Sturmian bounds for H₈⁷⁺ as a piece of the square lattice

Nuclei 1–8, each of charge 1, are fixed in the xy plane at (0,0), (0,1), (1,1), (1,2), (2,1), (2,2), (3,0) and (3,1). An electron in ℝ³, at distances r₁, …, r₈ from them, has H = −½Δ − 1/r₁ − … − 1/r₈ in atomic units. We enclose its ground energy E.

Bounds are rounded outwards (lower ones down, upper ones up), and the ratios Mv/v up for E's lower bound and down for its upper one. Gaps and percentages of −E come from the printed bounds.

The point group C₂v makes the sites within {1,7}, {2,8}, {3,5} and {4,6} equivalent. The table gives the distances Rᵢⱼ, the potential of the other charges Zⱼ, and ⟨H⟩ (rounded up) in each nucleus's own 1s orbital. Distances, overlaps and matrices are shown rounded, but used unrounded.
site | to 1 | to 2 | to 3 | to 4 | to 5 | to 6 | to 7 | to 8 | Σ Zⱼ/Rᵢⱼ | 1s energy
1 | 0 | 1 | 1.41 | 2.24 | 2.24 | 2.83 | 3 | 3.16 | 3.60 | −3.68
2 | 1 | 0 | 1 | 1.41 | 2 | 2.24 | 3.16 | 3 | 4.30 | −4.11
3 | 1.41 | 1 | 0 | 1 | 1 | 1.41 | 2.24 | 2 | 5.36 | −4.80
4 | 2.24 | 1.41 | 1 | 0 | 1.41 | 1 | 2.83 | 2.24 | 4.66 | −4.38
Site 3 gives E ≤ −4.80, and merging all 8 units of charge gives E ≥ −32.

In the inner product of −½Δ + k²/2, k/rᵢ = Σₙ Pᵢₙ/n, where Pᵢₙ projects on the n² Sturmians of shell n about site i (hydrogen orbitals, all with exponent k). So H ≥ −k²/2 exactly when K = Σ ZᵢPᵢₙ/n is at most k (Birman–Schwinger). Past shell N, replacing 1/n by 1/(N+1) raises K and gives a lower bound on E, while replacing it by 0 gives an upper bound. As Σₙ Pᵢₙ = 1, either leaves a finite matrix.

For N = 1, K ≤ 4 + ½Σ ZᵢPᵢ₁, and that sum's nonzero eigenvalues are those of Mᵢⱼ = S(Rᵢⱼ)Zⱼ, with the overlap S(R) = (1+kR)e^(−kR). For a positive v, the top one lies between the least and greatest (Mv)ᵢ/vᵢ (Collatz–Wielandt). At k = 4.6, S(1) = 0.056, S(1.41) = 0.011, S(2) = 0.0010 and the rest are under 0.0005. Here are M, with its columns summed over equivalent sites, and a v:
M | 1,7 | 2,8 | 3,5 | 4,6 | v | Mv/v
1 | 1.000 | 0.056 | 0.012 | <0.001 | 1 | 1.069
2 | 0.056 | 1.000 | 0.057 | 0.012 | 1 | 1.126
3 | 0.012 | 0.057 | 1.056 | 0.068 | 1 | 1.193
4 | <0.001 | 0.012 | 0.068 | 1.056 | 1 | 1.136
So K ≤ 4 + 1.193/2 ≤ 4.6, and E ≥ −10.58.
For the upper bound, K ≥ Σ ZᵢPᵢ₁. At k = 2.15, S(1) = 0.367, S(1.41) = 0.193, S(2) = 0.072, S(2.24) = 0.047, S(2.83) = 0.016, S(3) = 0.012 and S(3.16) = 0.0087. Here are M, with its columns summed over equivalent sites, and a v:
M | 1,7 | 2,8 | 3,5 | 4,6 | v | Mv/v
1 | 1.012 | 0.376 | 0.241 | 0.064 | 2 | 2.303
2 | 0.376 | 1.012 | 0.439 | 0.241 | 3 | 2.314
3 | 0.241 | 0.439 | 1.367 | 0.560 | 5 | 2.174
4 | 0.064 | 0.241 | 0.560 | 1.367 | 4 | 2.279
So K reaches 2.174 ≥ 2.15, and E ≤ −2.31125.

More shells, with k tuned, give these bounds in interval arithmetic. Only functions invariant under C₂v are needed, as the ground state is positive.
N | functions | tail 8/(N+1) | lower | upper | gap/(−E) | time
1 | 4 | 4 | −10.5 | −2.4 | 141% | 20 ms
2 | 16 | 8/3 | −6.82 | −3.74 | 54% | 10 ms
3 | 40 | 2 | −6.05 | −4.72 | 23% | 20 ms
4 | 80 | 8/5 | −5.84 | −5.30 | 9.4% | 30 ms
6 | 224 | 8/7 | −5.768 | −5.697 | 1.2% | 60 ms
8 | 480 | 8/9 | −5.758 | −5.737 | 0.37% | 0.2 s
12 | 1456 | 8/13 | −5.7530 | −5.7471 | 0.10% | 1.8 s
13 | 1820 | 4/7 | −5.7526 | −5.7478 | 0.084% | 3.0 s
From N = 8 to 13 the gap falls like N^−3.0. The upper bound passes site 3's −4.80 by N = 4. An uncertified Ritz calculation in 380 Gaussians gives −5.7507.

A cut only misprices the weight beyond it. Here, uncertified, are the N = 13 trial state's weights ⟨Pᵢₙ⟩ in percent, the Gaussians' ⟨1/rᵢ⟩ = −∂E/∂Zᵢ, and the same derivative of the N = 2 lower bound.
site | n=1 | 2 | 3 | 4 | 5 | 6 | n>6 | ⟨1/rᵢ⟩ | at N=2
1 | 1.1 | 6.0 | 17.8 | 29.1 | 26.1 | 12.6 | 7.3 | 0.535 | 0.993
2 | 5.3 | 16.5 | 28.9 | 27.2 | 14.0 | 4.7 | 3.4 | 0.711 | 1.13
3 | 33.8 | 38.1 | 21.2 | 5.0 | 1.1 | 0.2 | 0.6 | 1.29 | 1.64
4 | 16.6 | 35.1 | 32.6 | 11.5 | 2.3 | 0.9 | 1.0 | 1.02 | 1.44
So ⟨−½Δ⟩ ≈ −5.751 + 2×0.535 + 2×0.711 + 2×1.29 + 2×1.02 ≈ 1.4. Cutting only some sites from 8 shells to 2 drops the lower bound from −5.758 to −6.217 for {1,7} (8.0% of −E), −6.018 for {2,8} (4.5%), −5.843 for {4,6} (1.5%) and −5.796 for {3,5} (0.66%).

Changing the charge of {1,7}, at N = 8:
charge | E
0.25 | [−4.976, −4.962]
0.5 | [−5.232, −5.216]
0.75 | [−5.493, −5.474]
1 | [−5.758, −5.737]
1.25 | [−6.029, −6.005]
1.5 | [−6.310, −6.281]
E is concave in it, with slope −2⟨1/r₁⟩. So the chords from 1 to 0.25 and 1.5 prove 0.50 ≤ ⟨1/r₁⟩ ≤ 0.573.